Bazley's projection for a perturbed oscillator on the line

(a) A particle on the line has H = −d²/dx² + V with V = V₀ + P, V₀ = x²/4 and P = 1/(2(x² + 1)) (ħ²/2m = 1). E₀ is its lowest energy. Bound E₀ from below using only matrix elements of 1/P.
(b) As in (a), with P = 1/(2(x² + 2)).

Bounds are rounded outwards (lower ones down, upper ones up). Gaps and percentages come from the rounded numbers as printed.

(a) The ground state has no node, so work among even states. By symmetry all formulas are written for x > 0.

With V₀ alone the levels are eₙ = (1/2)(4n + 1), so E₀ ≥ 1/2. As P > 0, Cauchy–Schwarz gives P ≥ Σ|φᵢ⟩(M⁻¹)ᵢⱼ⟨φⱼ| over the first few eigenfunctions, with Mᵢⱼ = (φᵢ, φⱼ/P). This leaves all other levels unmoved. Here 1/P = 2x² + 2. In units of ‖φ₀‖², integrals are averages over e^(−x²/2), with ⟨xⁿ⁺²⟩/⟨xⁿ⟩ = n + 1.

Start with φ₀ = e^(−x²/4):
  M₀₀ = ⟨2 + 2x²⟩ = 2 + 2 = 4
The lowest level moves to 1/2 + 1/4 = 3/4, which is under e₁ = 5/2 and so bounds E₀.

Add φ₁ = (1 − x²)e^(−x²/4), of energy 5/2 and squared norm 2:
  M₀₁ = ⟨2 − 2x⁴⟩ = 2 − 6 = −4
  M₁₁ = ⟨2 − 2x² − 2x⁴ + 2x⁶⟩ = 2 − 2 − 6 + 30 = 24
On this span the operator is diag(e) + M⁻¹diag(‖φ‖²) = [[4/5, 1/10], [1/20, 13/5]]. Its characteristic equation 40E² − 136E + 83 = 0 has no root below 0.797, which is under e₂ = 9/2 and so bounds E₀.

Add φ₂ = (1 − 2x² + x⁴/3)e^(−x²/4), of energy 9/2 and squared norm 8/3:
  M₀₂ = ⟨2 − 2x² − 10x⁴/3 + 2x⁶/3⟩ = 2 − 2 − 10 + 10 = 0
  M₁₂ = ⟨2 − 4x² − 4x⁴/3 + 4x⁶ − 2x⁸/3⟩ = 2 − 4 − 4 + 60 − 70 = −16
  M₂₂ = ⟨2 − 6x² + 4x⁴/3 + 20x⁶/3 − 22x⁸/9 + 2x¹⁰/9⟩ = 2 − 6 + 4 + 100 − 770/3 + 210 = 160/3
On this span the operator is diag(e) + M⁻¹diag(‖φ‖²) = [[31/38, 5/38, 1/19], [5/76, 50/19, 1/19], [3/152, 3/76, 347/76]]. Its characteristic equation 608E³ − 4872E² + 10868E − 5933 = 0 has no root below 0.8107, which is under e₃ = 13/2 and so bounds E₀.

Upper bound. Take ψ = (1 + x²)φ with φ = e^(−x²/2), where the prefactor cancels the denominator of P. Averaging over the normalized φ², ⟨xⁿ⁺²⟩/⟨xⁿ⟩ = (n + 1)/2, so ⟨x²⟩ = 1/2, ⟨x⁴⟩ = 3/4 and ⟨x⁶⟩ = 15/8. Then
  norm = ⟨x⁴ + 2x² + 1⟩ = 3/4 + 1 + 1 = 11/4
  kinetic = ⟨x⁶ − 2x⁴ + x²⟩ = 15/8 − 3/2 + 1/2 = 7/8
  potential = ⟨x⁶/4 + x⁴/2 + 3x²/4 + 1/2⟩ = 15/32 + 3/8 + 3/8 + 1/2 = 55/32
and E₀ ≤ (7/8 + 55/32)/(11/4) = 83/88 < 0.9432.

So 0.8107 ≤ E₀ ≤ 0.9432, a gap of 41% of the shift that P causes (0.320). Numerically (uncertified) E₀ ≈ 0.82028. On the same scale the lower bounds 0.5000, 0.7500, 0.7970 and 0.8107 miss it by 100%, 22%, 7.3% and 3.0%, and the upper by 38%.

(b) With V₀ alone the levels are eₙ = (1/2)(4n + 1), so E₀ ≥ 1/2. Here 1/P = 2x² + 4.

Start with φ₀ = e^(−x²/4):
  M₀₀ = ⟨4 + 2x²⟩ = 4 + 2 = 6
The lowest level moves to 1/2 + 1/6 = 2/3, which is under e₁ = 5/2 and so bounds E₀.

Add φ₁ = (1 − x²)e^(−x²/4), of energy 5/2 and squared norm 2:
  M₀₁ = ⟨4 − 2x² − 2x⁴⟩ = 4 − 2 − 6 = −4
  M₁₁ = ⟨4 − 6x² + 2x⁶⟩ = 4 − 6 + 30 = 28
On this span the operator is diag(e) + M⁻¹diag(‖φ‖²) = [[13/19, 1/19], [1/38, 49/19]]. Its characteristic equation 38E² − 124E + 67 = 0 has no root below 0.6834, which is under e₂ = 9/2 and so bounds E₀.

Add φ₂ = (1 − 2x² + x⁴/3)e^(−x²/4), of energy 9/2 and squared norm 8/3:
  M₀₂ = ⟨4 − 6x² − 8x⁴/3 + 2x⁶/3⟩ = 4 − 6 − 8 + 10 = 0
  M₁₂ = ⟨4 − 10x² + 10x⁴/3 + 10x⁶/3 − 2x⁸/3⟩ = 4 − 10 + 10 + 50 − 70 = −16
  M₂₂ = ⟨4 − 14x² + 32x⁴/3 + 4x⁶ − 20x⁸/9 + 2x¹⁰/9⟩ = 4 − 14 + 32 + 60 − 700/3 + 210 = 176/3
On this span the operator is diag(e) + M⁻¹diag(‖φ‖²) = [[119/173, 11/173, 4/173], [11/346, 449/173, 6/173], [3/346, 9/346, 788/173]]. Its characteristic equation 346E³ − 2712E² + 5791E − 2810 = 0 has no root below 0.6867, which is under e₃ = 13/2 and so bounds E₀.

Upper bound. Take ψ = (2 + x²)φ with φ = e^(−x²/2), where the prefactor cancels the denominator of P. Averaging over the normalized φ², ⟨xⁿ⁺²⟩/⟨xⁿ⟩ = (n + 1)/2, so ⟨x²⟩ = 1/2, ⟨x⁴⟩ = 3/4 and ⟨x⁶⟩ = 15/8. Then
  norm = ⟨x⁴ + 4x² + 4⟩ = 3/4 + 2 + 4 = 27/4
  kinetic = ⟨x⁶⟩ = 15/8
  potential = ⟨x⁶/4 + x⁴ + 3x²/2 + 1⟩ = 15/32 + 3/4 + 3/4 + 1 = 95/32
and E₀ ≤ (15/8 + 95/32)/(27/4) = 155/216 < 0.7176.

So 0.6867 ≤ E₀ ≤ 0.7176, a gap of 16% of the shift that P causes (0.188). Numerically (uncertified) E₀ ≈ 0.68813. On the same scale the lower bounds 0.5000, 0.6666, 0.6834 and 0.6867 miss it by 100%, 11%, 2.5% and 0.76%, and the upper by 16%.